Two unequal rooms joined by two doors

The hard box 0 < x < 13, 0 < y < 4 has a thin hard wall at x = 7, open for 0 < y < 1 and 2 < y < 3. Bound the lowest levels of the continuum −∇².

Bounds, including those on the lowest level's shift, are rounded outwards (lower ones down, upper ones up). Gaps, percentages and the shift come from the printed numbers.

Without the wall, the first levels are 185π²/2704 = 0.6753 and 233π²/2704 = 0.8505. With the doors shut, the first is 65π²/784 = 0.8182708. At energy E, the mode sin qy with q = mπ/4 has κ = √(q² − E), and with unit value at the wall and zero at both ends, its slope drops there by D = κ(coth 7κ + coth 6κ).

Weinstein's method lowers the levels by relaxing ψ = 0 on the wall to the single condition ∫gψ dy = 0. Take g = 7 on (1, 1.25), 6 on (1.25, 1.75), 12 on (1.75, 2), 10 on (3, 3.25) and 2 on (3.25, 4), so that G = ∫g sin qy dy = [7 cos(q) − cos(5q/4) + 6 cos(7q/4) − 12 cos(2q) + 10 cos(3q) − 8 cos(13q/4) − 2 cos(4q)]/q. At E = 0.81:

m | κ | D | G | G²/D ≤
1 | 0.439488i | −7.529 | 9.098 | −10.99
2 | 1.2874 | 2.575 | 1.132 | 0.50
3 | 2.1775 | 4.355 | 0.088 | 0.01
4 | 3.010 | 6.020 | −6.491 | 7.00
5 | 3.8225 | 7.645 | 0.272 | 0.01
6 | 4.6256 | 9.251 | 3.007 | 0.98
7 | 5.424 | 10.85 | −2.052 | 0.39
8 | 6.218 | 12.44 | 0.477 | 0.02
9 | 7.011 | 14.02 | 1.562 | 0.18
10 | 7.802 | 15.60 | 0.742 | 0.04

The later terms add at most 1.72, for a total of at most −0.14. A negative total means that the constraint removes the one level below E, so λ₁ ≥ 0.81. From above, let ψ solve −∇²ψ = Eψ in each room. Across the doors it is piecewise linear, with 0 at the ends and 1 at 0.5 and 3 at 2.5. Its transform is F = [4 sin(q/2) − 2 sin(q) − 6 sin(2q) + 12 sin(5q/2) − 6 sin(3q)]/q². At E = 0.814:

m | κ | D | F | F²D ≤
1 | 0.444015456i | −14.113 | 1.5570 | −34.21
2 | 1.286 | 2.572 | −0.671 | 1.16
3 | 2.1766 | 4.353 | −0.100 | 0.05
4 | 3.0093 | 6.019 | 1.621 | 15.82
5 | 3.822 | 7.644 | −0.080 | 0.05
6 | 4.625 | 9.250 | −0.4349 | 1.75
7 | 5.423 | 10.85 | 0.803 | 7.00
9 | 7.011 | 14.02 | −0.4858 | 3.31
10 | 7.802 | 15.60 | 0.157 | 0.39
11 | 8.592 | 17.18 | 0.017 | 0.01

The modes that the table skips have F = 0. The later terms add at most 1.45, for a total of at most −3.22. This has the sign of ∫|∇ψ|² − Eψ², so λ₁ ≤ 0.814. With several functions of each kind the sums become matrices, whose negative eigenvalues count the levels. The first row below starts afresh, with a constant g on each piece of wall and a single hat function in each door, and later rows subdivide these, most finely near the wall's tips.

functions g, ψ | λ₁ | λ₂ | λ₃ | λ₄ | λ₁'s gap/shift | time
2, 2 | 0.8074 to 0.8136 | 0.8782 to 0.8845 | 1.379 to 1.404 | 1.657 to 1.686 | 87% | 0.1 s
7, 5 | 0.8102 to 0.8123 | 0.8808 to 0.8831 | 1.390 to 1.399 | 1.670 to 1.680 | 30% | 0.2 s
14, 12 | 0.81091 to 0.81143 | 0.8815 to 0.8822 | 1.393 to 1.396 | 1.673 to 1.676 | 7.3% | 0.2 s
31, 29 | 0.811143 to 0.811184 | 0.8818 to 0.8819 | 1.394 to 1.395 | 1.674 to 1.675 | 0.58% | 0.6 s

The shift of λ₁ from the shut room is 0.007086 to 0.007128, and the table divides by the first. That is 5.0% of what removing the wall would give, with 50% of it open.